Certifying the spin gap of a C₁₂H₁₂ non-Kekulé diradical with one square in the Hubbard model

The molecule is C₁₂H₁₂, with the SMILES [CH2]C(=C)C=CC1=C([CH2])C(=C)C1=C. Its 12 carbons, numbered in that order, have one π orbital each, and the 12 bonds are 1–2–3, 4–5–6–7–8, 9–10, 11–12, 2–4, 6–11, 7–9 and 9–11. The Hamiltonian is H = −t Σ hᵢⱼ + U Σ nᵢ↑nᵢ↓, where hᵢⱼ = Σσ (c†ᵢσ cⱼσ + h.c.) hops along a bond. Here t = 1 and U = 4, so energies are in units of t.

For 12 π electrons in this finite lattice model, E(S) is the lowest energy with total spin S. Which spin lies lowest, and by how much?

Bounds are rounded outwards (lower ones down, upper ones up). Gaps and ratios come from the rounded numbers.

The Hückel levels are ±2.441, ±1.854, ±1.120, ±1, ±0.592 and 0 (twice), so 12 free electrons leave an open shell, with two in the two orbitals at 0. That level is spanned by |1⟩ − |3⟩ and |1⟩ − |4⟩ + |6⟩ − |8⟩ − |12⟩. Atoms 1, 3, 4, 6, 8, 9 and 12 form one sublattice, against five in the other, so Lieb's theorem gives S = 1, but not the size of the gap. The table has the first four of the seven possible spins.

S | multiplets | free electrons | E(S) ≤ (Lanczos vector)
0 | 226,512 | −14.01 | −6.383
1 | 382,239 | −14.01 | −6.493
2 | 196,625 | −12.83 | −5.977
3 | 44,044 | −10.83 | −5.132

The trial states suggest Δ = E(0) − E(1) ≈ 0.110, but a positive lower bound on Δ needs a lower bound on E(0) above −6.493. We minimize ⟨H⟩ over moments for which ⟨A†B⟩ is a positive semidefinite matrix, and verify the dual solution in interval arithmetic. The sector enters as ⟨A†Z⟩ = 0 for Z = Σnᵢ − 12 and the total Sᶻ − S and S⁺, which annihilate a multiplet's top state. Moments are averaged over particle–hole conjugation and the four permutations of the atoms that preserve H. Rung 0 draws A and B from 1, cᵢσ, nᵢ, nᵢ↑nᵢ↓, cᵢ↑cᵢ↓ and the spins Sᵢ, and each later rung adds a family, all together with adjoints, spin-rotated images and i ↔ j.

rung | added | moments | seconds | E(0) ≥ | E(1) ≥ | Δ ≥ | Δ ≤
0 | – | 190 and 335 | 0.3 | −14.014 | −14.014 | −7.521 | 7.631
1 | nᵢ↓cᵢ↑ on the 12 atoms | 246 and 452 | 0.4 | −7.645 | −7.408 | −1.152 | 1.025
2 | Sᶻᵢcⱼ↑ + S⁻ᵢcⱼ↓ on the 12 bonds | 430 and 851 | 1.1 | −6.961 | −6.846 | −0.468 | 0.463
3 | Sᶻᵢcₖ↑ + S⁻ᵢcₖ↓ on the 15 pairs i, k two bonds apart | 799 and 1636 | 5.1 | −6.733 | −6.701 | −0.240 | 0.318
4 | c†ⱼ↓cᵢ↑cᵢ↓ on the 12 bonds | 1190 and 2461 | 13 | −6.724 | −6.692 | −0.231 | 0.309
5 | nᵢcⱼ↑ on the 12 bonds | 1653 and 3449 | 29 | −6.678 | −6.651 | −0.185 | 0.268

No rung proves Δ > 0: the last leaves 0.295 between the bounds on E(0), which is 2.7 times the expected gap. The differences of each rung's two lower bounds, −0.237, −0.115, −0.032, −0.032 and −0.027 from rung 1 on, are only estimates, and rungs 1, 2, 3, 4 and 5 have the sign opposite to the trial states'.

Fixing Sᶻ = 0 alone could never prove this order, since the triplet has such a component too. At rung 3 the bound with no condition on the spin is −6.750, against −6.733 for S = 0.

Some uncertified moments at rung 5, beside the symmetry-averaged trial states', are:

moment | S = 0, optimum | S = 0, trial | S = 1, optimum | S = 1, trial
⟨Sᶻ₁⟩ | 0.000 | 0.000 | 0.339 | 0.352
⟨Sᶻ₂⟩ | 0.000 | 0.000 | −0.120 | −0.146
⟨Sᶻ₄⟩ | 0.000 | 0.000 | 0.178 | 0.220
⟨Sᶻ₅⟩ | 0.000 | 0.000 | −0.079 | −0.129
⟨Sᶻ₆⟩ | 0.000 | 0.000 | 0.139 | 0.197
⟨Sᶻ₇⟩ | 0.000 | 0.000 | −0.056 | −0.087
⟨Sᶻ₈⟩ | 0.000 | 0.000 | 0.148 | 0.174
⟨Sᶻ₉⟩ | 0.000 | 0.000 | 0.036 | 0.061
⟨h₁₂⟩ | 0.940 | 1.010 | 0.937 | 0.962
⟨h₂₄⟩ | 0.803 | 0.529 | 0.797 | 0.738
⟨h₄₅⟩ | 1.096 | 1.284 | 1.061 | 1.069
⟨h₅₆⟩ | 0.930 | 0.670 | 0.959 | 0.926
⟨h₆₇⟩ | 0.752 | 0.780 | 0.727 | 0.690
⟨h₇₈⟩ | 1.155 | 1.113 | 1.158 | 1.199
⟨h₇₉⟩ | 0.620 | 0.585 | 0.630 | 0.582
⟨h₉,₁₀⟩ | 1.242 | 1.260 | 1.222 | 1.268
electrons per orbital at −1.000 | 1.712 | 1.677 | 1.704 | 1.699
electrons per orbital at −0.592 | 1.583 | 1.594 | 1.551 | 1.584
electrons per orbital at 0.000 | 1.000 | 1.000 | 1.000 | 1.000
electrons per orbital at 0.592 | 0.417 | 0.406 | 0.449 | 0.416

For other values of U the first rungs give these lower bounds on Δ.

U | E(1) ≤ | E(0) ≤ | difference | rung 1 | rung 2 | rung 3 | rung 4
1 | −11.458 | −11.380 | 0.078 | −0.333 | −0.133 | −0.076 | −0.072
2 | −9.381 | −9.271 | 0.110 | −0.682 | −0.276 | −0.158 | −0.151
8 | −3.751 | −3.681 | 0.070 | −1.243 | −0.475 | −0.188 | −0.182
16 | −1.963 | −1.927 | 0.036 | −0.868 | −0.304 | −0.086 | −0.084